Is there a gap in a qubit chain with the move 001 ↔ 010?

Each site of an infinite chain has the states |0⟩, |1⟩, and H = Σhᵢ, where hᵢ acts on 3 consecutive sites as P₁ + P₂, with orthogonal projectors on
P₁: |001⟩ − |010⟩
P₂: the span of |011⟩, |110⟩
Bound Δ, the infimum of the positive spectrum over all finite defects and domain walls between zero-energy states.

Lower bounds on the levels εₘ are rounded down.

The moves conserve the count N(1). Up to period 3, the repeating patterns on which no term acts are 0 and 1.

On 4 sites, h₁+h₂ splits the strings on which it acts into connected classes:
0001 0010 0100: [[1,−1,0], [−1,2,−1], [0,−1,1]]/2, eigenvalues 0, 1/2, 3/2
0011 0101: [[3,−1], [−1,1]]/2, characteristic polynomial 2x² − 4x + 1, eigenvalues (2 − √2)/2, (2 + √2)/2
0110: 2
0111 (and 4 more with this spectrum): 1
1001 1010: [[1,−1], [−1,1]]/2, eigenvalues 0, 1

On 5 sites, h₁+h₂+h₃ has these classes:
00001 00010 00100 01000: [[1,−1,0,0], [−1,2,−1,0], [0,−1,2,−1], [0,0,−1,1]]/2, characteristic polynomial x(x − 1)(2x² − 4x + 1), eigenvalues 0, (2 − √2)/2, 1, (2 + √2)/2
00011 00101 00110 01001 01010: [[3,−1,0,0,0], [−1,2,0,−1,0], [0,0,5,0,−1], [0,−1,0,2,−1], [0,0,−1,−1,2]]/2, characteristic polynomial 16x⁵ − 112x⁴ + 284x³ − 316x² + 145x − 19, eigenvalues 0.211, 0.763, 1.43, 1.93, …
00111 01011 (and 1 more with this spectrum): [[3,−1], [−1,3]]/2, eigenvalues 1, 2
01100 (and 4 more with this spectrum): 2
01111 (and 5 more with this spectrum): 1
10001 10010 10100: [[1,−1,0], [−1,2,−1], [0,−1,1]]/2, eigenvalues 0, 1/2, 3/2
10011 10101: [[3,−1], [−1,1]]/2, characteristic polynomial 2x² − 4x + 1, eigenvalues (2 − √2)/2, (2 + √2)/2

Lower bounds. Let εₘ be the least nonzero level of m consecutive terms with open ends. Terms more than 2 apart commute, so their products are ≥ 0, and ‖h‖ ≤ 1. Squaring the block and adding its translates, as Knabe did, then gives Δ ≥ (mεₘ − 2²)/(m − 2), which no length below makes positive. A semidefinite program also looks for a γ for which H² − γH splits into positive m-term pieces and positive distant products, so Δ ≥ γ.
m | largest matrix | εₘ ≥ | in the class of | unknowns in the program | γ | seconds
3 | 5 | 0.2114 | 00011 | 13 | fails (≈ −0.012) | 0.02
4 | 9 | 0.1512 | 000011 | 44 | none | 0.04
5 | 14 | 0.1116 | 0000011 | 133 | none | 0.06
6 | 28 | 0.0851 | 00000011 | 411 | none | 0.1
7 | 48 | 0.0669 | 000000011 | – | not run | 0.09
8 | 90 | 0.0538 | 0000000011 | – | not run | 0.2
9 | 165 | 0.0442 | 00000000011 | – | not run | 0.3

Upper bounds. H maps a finite defect in such patterns only to other shapes and positions of it, and any positive level among these is at least Δ (z is the Bloch phase per step, tried at ±1). A search of hundreds of defects for low levels gave these examples:
- …111 00 111… and …111 010 111… form a closed class, which stays in place. On it 2H = [[5,−1], [−1,5]]. Here the lowest level is 2.
- …111 000… cannot move. On it H = 1.
- …000 1 000… only hops, in steps of 1. On it 2H = 2 − z − z⁻¹. Its rank is 0 at z = 1 but 1 at z = −1. So a band rises continuously from zero, as about 0.50 times the squared change in wave number.

Hence Δ = 0, and no block of any length could give a positive bound.